Bound states of a network with two attractive vertices and one lead

The wires are AC, AD, DF, DG, GH, HI, IJ of length 1; AB, CE, HJ of length 2. A half-infinite lead starts at C. A continuous ψ has the energy ∫ψ′² + Σαψ(vertex)², with α = −1/2 at G and J; α = 0 at A, D, F and H; α = 1 at B and I; α = 2 at C; α = 3 at E. Count the levels λ = −κ² below the continuum, and bound them.

Bounds on λ and κ are rounded outwards (lower ones down, upper ones up), and for the supersolution κ coth κℓ is rounded down and κ/sinh κℓ up. Percentages and factors come from the printed bounds, and are rounded up.

For given vertex values, named after the vertices, the least energy is approached with ψ linear on the wires and nearly constant on the leads:

5A²/2 + 3B²/2 + 7C²/2 + 3D² + 7E²/2 + F² + 3G²/2 + 5H²/2 + 3I² + J² − AB − 2AC − 2AD − CE − 2DF − 2DG − 2GH − 2HI − HJ − 2IJ
= (3/2)(B − A/3)² + (7/2)(E − C/7)² + (24/7)(C − 7A/24)² + (49/24)(A − 24D/49)² + (F − D)² + (74/49)(D − 49G/74)² + (31/37)(G − 37H/31)² + (81/62)(H − 62I/81 − 31J/81)² + (181/81)(I − 112J/181)² − (17/362)J².

With one negative square, there is exactly one negative level.

Cutting every wire at its midpoint lowers all levels, and forcing ψ = 0 at a vertex's neighbours raises the lowest. Either way, each attractive vertex is left at the centre of a star, whose κ solves one equation.

vertex | cut star | pinned star
G | κ[2 tanh(κ/2)] = 1/2, κ ≤ 0.723 | unbound: Σ1/ℓ = 2 ≥ 1/2
J | κ[tanh(κ/2) + tanh(κ)] = 1/2, κ ≤ 0.602 | unbound: Σ1/ℓ = 3/2 ≥ 1/2

So λ₁ ≥ −0.523. No pinned star binds, though the network does.

For given vertex values, the least energy plus κ²∫ψ² is a quadratic form. Its matrix Q has the diagonal α + κ×(leads) + Σκ coth κℓ and the off-diagonals −κ/sinh κℓ. At κ = 0.12, (κ coth κℓ, κ/sinh κℓ) is (1.004, 0.998) for ℓ = 1; (0.509, 0.496) for ℓ = 2. Rounded down and applied to (38, 13, 11, 77, 2, 77, 116, 98, 72, 119), Q gives

A: 2.517×38 − 0.496×13 − 0.998×(11 + 77) = 1.374
B: 1.509×13 − 0.496×38 = 0.769
C: 3.633×11 − 0.998×38 − 0.496×2 = 1.047
D: 3.012×77 − 0.998×(38 + 77 + 116) = 1.386
E: 3.509×2 − 0.496×11 = 1.562
F: 1.004×77 − 0.998×77 = 0.462
G: 1.508×116 − 0.998×(77 + 98) = 0.278
H: 2.517×98 − 0.998×(116 + 72) − 0.496×119 = 0.018
I: 3.008×72 − 0.998×(98 + 119) = 0.01
J: 1.013×119 − 0.496×98 − 0.998×72 = 0.083

Such a positive vector with no negative row (a supersolution) makes Q positive semidefinite, so λ₁ ≥ −0.0144. In general Q has one negative pivot for each level below −κ². Take the pivots from A to J.

At κ = 0.0943 they are 2.51, 1.41, 3.18, 2.53, 3.43, 0.608, 0.855, 1.35, 2.27, 8.4×10⁻⁶, and at 0.0942 the negative one is J's −8.6×10⁻⁵, so −0.008893 ≤ λ₁ ≤ −0.008873.

Against that upper bound, κ² of the deepest cut star overstates the binding energy by at most a factor of 59, and the supersolution, with κ set just above the numerical ground state's, overstates it by at most 63%.

With R the inverse of the zero-energy form's matrix, changing one α by −1/Rᵥᵥ makes that form singular, and a level passes through zero.

vertex | α | Rᵥᵥ | the count becomes
A | 0 | −24/17 | 0 for α ≥ 17/24 ≈ 0.708
B | 1 | 26/51 | 2 for α < −25/26 ≈ −0.962
C | 2 | 35/204 | 2 for α < −134/35 ≈ −3.83
D | 0 | −539/68 | 0 for α ≥ 68/539 ≈ 0.126
E | 3 | 59/204 | 2 for α < −27/59 ≈ −0.458
F | 0 | −471/68 | 0 for α ≥ 68/471 ≈ 0.144
G | −1/2 | −333/17 | 0 for α ≥ −299/666 ≈ −0.449
H | 0 | −248/17 | 0 for α ≥ 17/248 ≈ 0.0685
I | 1 | −131/17 | 0 for α ≥ 148/131 ≈ 1.13
J | −1/2 | −362/17 | 0 for α ≥ −82/181 ≈ −0.453